Bounds on ground-state correlations in the ionic t–V model on the rectangular lattice at n = 1/2

Spinless fermions move on an infinite two-dimensional lattice with sites A and B in each cell. Each cell's bonds, with the far end's cell offset in brackets, are of two types:
  α (chains): A–B, B–A(1,1), with t = 1, V = 1
  β (between chains): B–A(1,0), B–A(0,1), with t = 0.7, V = 0.7
Each site has four bonds.

  H = Σ_bonds [−t T_ij + V q_i q_j] + Σ_sites ε q_i,

with T_ij = c†_i c_j + h.c. and q_i = n_i − ½. Here ε = 0.5 on A; ε = −0.5 on B. There are n = 1/2 fermions per site, or 1 per cell, and e is the ground-state energy per site. What can be proved about ⟨q(A00)⟩ and ⟨q(B00) q(A01)⟩ and about other local means, in any ground state averaged over the translations and point symmetries of H? Sites are named by position, so B10 is site B of cell (1,0).

Bounds and proved ranges are rounded outwards (lower ends down, upper ends up). Percentages and ratios come from the printed numbers.

Averaging also over the particle–hole symmetry changes none of the means bounded here. The state's expectation values (moments) have the given density, and obey four more kinds of constraint. Minimizing and maximizing a mean over all symmetric moments that do so is a semidefinite program, whose dual certifies the range.

Positivity: ⟨O†O⟩ ≥ 0 for every O on one bond, and for all linear combinations of the following. Operators are taken from windows: those of radius 0 to 3, counted in bonds, around the sites A00 B00 A01 B01 A11 hold 5, 14, 27 and 44 sites. The largest supplies c_i. That of radius 2 supplies n_i; c†_i c_j; c_i c_j; q_i c_j. Here a pair i, j is a bond. Adjoints are included. Positivity is also imposed for all O on the sites B00 A01 B01 A11 B11 A12. These involve 753 moments and give e ≥ −1.01072.

Energy: a ground state lies below every trial state. Uncorrelated sites, filled at random so as to minimize just the on-site terms, have energy −0.675. A Hartree–Fock state with about equal densities on equivalent sites gives e ≤ −1.00413. Separate strips holding 7/8 of the bonds, in matrix-product states of bond dimension 50, give e ≤ −0.98495. So the moments' energy is held below −1.00413.

Stationarity: ⟨[H, O]⟩ = 0 for every number-conserving O. A search among O of low degree gave 18 independent equations with no new moments, raising the bound to −1.01067. Examples follow.
O = c†_i c_j − h.c., with i = B11, j = A11, gives after merging equivalent terms
  −2⟨q(A11)⟩ + 2⟨q(B11)⟩ − ⟨T(A11,B11)⟩ − 1.4⟨T(A11,A12)⟩ − ⟨T(A11,A22)⟩ + 1.4⟨T(B01,B11)⟩ + ⟨T(B00,B11)⟩ + 1.4⟨q(A12) T(A11,B11)⟩ + ⟨q(A11) T(B11,A22)⟩ − 1.4⟨q(B01) T(A11,B11)⟩ − ⟨q(B00) T(A11,B11)⟩ = 0.
Without stationarity, the moments found at the lowest and highest ⟨q(A00)⟩ make it 0.24 and −0.20.
O = c†_i c_j − h.c., with i = A11, j = B01, gives after merging equivalent terms
  1.4⟨q(A01)⟩ − 1.4⟨q(B01)⟩ + 2⟨T(A01,A11)⟩ + ⟨T(B01,A02)⟩ − 2⟨T(B01,B11)⟩ + 0.7⟨T(A02,A11)⟩ − 0.7⟨T(B01,B10)⟩ − 2⟨q(A01) T(B01,A11)⟩ − 0.7⟨q(A02) T(B01,A11)⟩ + 2⟨q(B11) T(B01,A11)⟩ + 0.7⟨q(B01) T(B10,A11)⟩ = 0.
Without stationarity, the moments found at the lowest and highest ⟨q(A00)⟩ make it −0.14 and 0.11.

Stability: the state is a ground state of H − μN for some chemical potential μ, so ⟨O†[H − μN, O]⟩ ≥ 0. This is imposed for linear combinations of one-site operators from the window of radius 2. Particle–hole symmetry allows μ = 0, so they may add or remove particles. For Hermitian O it is the sum rule ⟨[O, [H, O]]⟩ ≥ 0:
  O = q(A10) gives 2⟨T(A10,B10)⟩ + 1.4⟨T(B00,A10)⟩ ≥ 0.

The table has the proved ranges as constraints are added, and then as some are weakened again.
constraints | ⟨q(A00)⟩ | ⟨q(B00) q(A01)⟩ | seconds
single bonds and energy | −0.491 to 0.442 | −0.2500 to 0.2500 | <0.1
positivity and energy | −0.394 to −0.295 | −0.1735 to −0.1182 | 7
+ stationarity | −0.373 to −0.320 | −0.1594 to −0.1353 | 7
+ stability | −0.373 to −0.320 | −0.1594 to −0.1353 | 8
no energy ceiling | −0.375 to 0.258 | −0.2377 to 0.0118 | 7
no energy ceiling and no stability | −0.378 to 0.289 | −0.2500 to 0.2500 | 4
For ⟨q(A00)⟩, stationarity narrows the range by 46%. With no ceiling it is 12 times as wide, and there stability cuts 5.1% of the range. For ⟨q(B00) q(A01)⟩, stationarity narrows the range by 56%. With no ceiling it is 10 times as wide, and there stability cuts 50% of the range.

With all constraints, the proved ranges are these, beside uncertified values.
mean | bonds apart | proved range | best trial state
⟨q(A00)⟩ | 0 | −0.373 to −0.320 | −0.370
⟨T(A00,B00)⟩ | 1 | 0.373 to 0.425 | 0.392
⟨T(B00,A01)⟩ | 1 | 0.188 to 0.247 | 0.213
⟨q(B00) q(A01)⟩ | 1 | −0.1594 to −0.1353 | −0.1479
⟨q(A00) q(B00)⟩ | 1 | −0.182 to −0.165 | −0.175

The ranges prove, for instance, ⟨T(A00,B00)⟩ > ⟨T(B00,A01)⟩ and ⟨q(B00) q(A01)⟩ > ⟨q(A00) q(B00)⟩. The energy itself is known to 2.0% of the 0.32913 gained over the uncorrelated sites: −1.01067 ≤ e ≤ −1.00413.